An image state above a dielectric film in a pressing field

A film of thickness d = 10 and permittivity 2 lies on a metal, so v = (1/12)/z + (2/9)Σ (−1/3)ⁿ⁻¹/(z + 10n) over n ≥ 1. In atomic units H = −½ d²/dz² + V on the continuum z > 0, with a hard wall at 0 and V = −v + 0.0002z. Enclose E, the third level.

Bounds are rounded outwards (lower ones down, upper ones up), and coefficients so as to raise the parabola. Gaps and percentages come from the printed numbers.

Near 0, v ≈ (1/12)/z + 0.01918, and far out v ≈ 0.25/z − 1.25/z². Since V ≥ −0.25/z, the Coulomb level with two nodes, n = 3, gives E ≥ −0.25²/(2·3²) = −1/288. V is concave in z², so it lies below the parabola −0.002297 + 0.000003117z² that touches at z = 47. Its frequency is ω = √0.000006234, so E ≤ −0.002297 + 5.5ω ≤ 0.011436.

Some values, each from the unrounded v:
z | z·v | V | parabola
1 | 0.101 | −0.100 | −0.00229
4 | 0.137 | −0.0334 | −0.00225
10 | 0.175 | −0.0155 | −0.00199
20 | 0.202 | −0.00611 | −0.00105
30 | 0.215 | −0.00117 | 5.08e-4
40 | 0.223 | 0.00243 | 0.00269
60 | 0.231 | 0.00815 | 0.00892
100 | 0.238 | 0.0176 | 0.0289
200 | 0.244 | 0.0388 | 0.122

Temple's E ≥ ⟨H⟩ − variance/(ρ − ⟨H⟩) needs a floor ρ under all but three levels. Counting nodes in a staircase below V gives ρ = 0.01216.

Lehmann's and Ritz's bounds from z (1 + (α − 1/12)z)exp(−αz), with a geometric sequence of α chosen afresh in each row. The moments (uncertified) are Ritz's, and the variance is that of the mixture with the highest Temple bound. Gaps are relative to the last ⟨v⟩.
functions | first α | ratio | ⟨z⟩ | ⟨v⟩ | variance | lower | upper | gap/⟨v⟩ | seconds, given the α
3 | 0.089 | 1.2 | 50.7 | 0.00649 | 5.5e-6 | 0.0070 | 0.0086 | 0.21 | 0.04
4 | 0.1 | 1.3 | 43.6 | 0.00746 | 2.1e-6 | 0.00748 | 0.00799 | 0.066 | 0.03
5 | 0.08 | 1.2 | 42.4 | 0.00753 | 8.9e-7 | 0.00774 | 0.00787 | 0.017 | 0.04
7 | 0.1 | 1.2 | 41.0 | 0.00768 | 7.2e-8 | 0.007795 | 0.007808 | 0.0017 | 0.04
10 | 0.08 | 1.2 | 40.9 | 0.00769 | 2.4e-8 | 0.0078036 | 0.0078049 | 1.7e-4 | 0.05
14 | 0.06 | 1.2 | 40.9 | 0.00769 | 2.5e-10 | 0.007804447 | 0.007804500 | 6.9e-6 | 0.07
19 | 0.05 | 1.2 | 40.9 | 0.00769 | 1.6e-11 | 0.0078044929 | 0.0078044965 | 4.7e-7 | 0.09

So 0.0078044929 ≤ E ≤ 0.0078044965. Half of the variance comes from z < 49 with three functions, and from z < 100 with 19. Relative to ⟨v⟩, the earlier lower bound falls short of the best upper one by 147% (Coulomb).

Varying d:
d | parabola | lower | upper
3.5 | 0.011117 | 0.0066244 | 0.0066245
7 | 0.011295 | 0.0073741 | 0.0073743
10 | 0.011436 | 0.0078044 | 0.0078045
14 | 0.011604 | 0.0082290 | 0.0082292
28 | 0.012073 | 0.0091233 | 0.0091237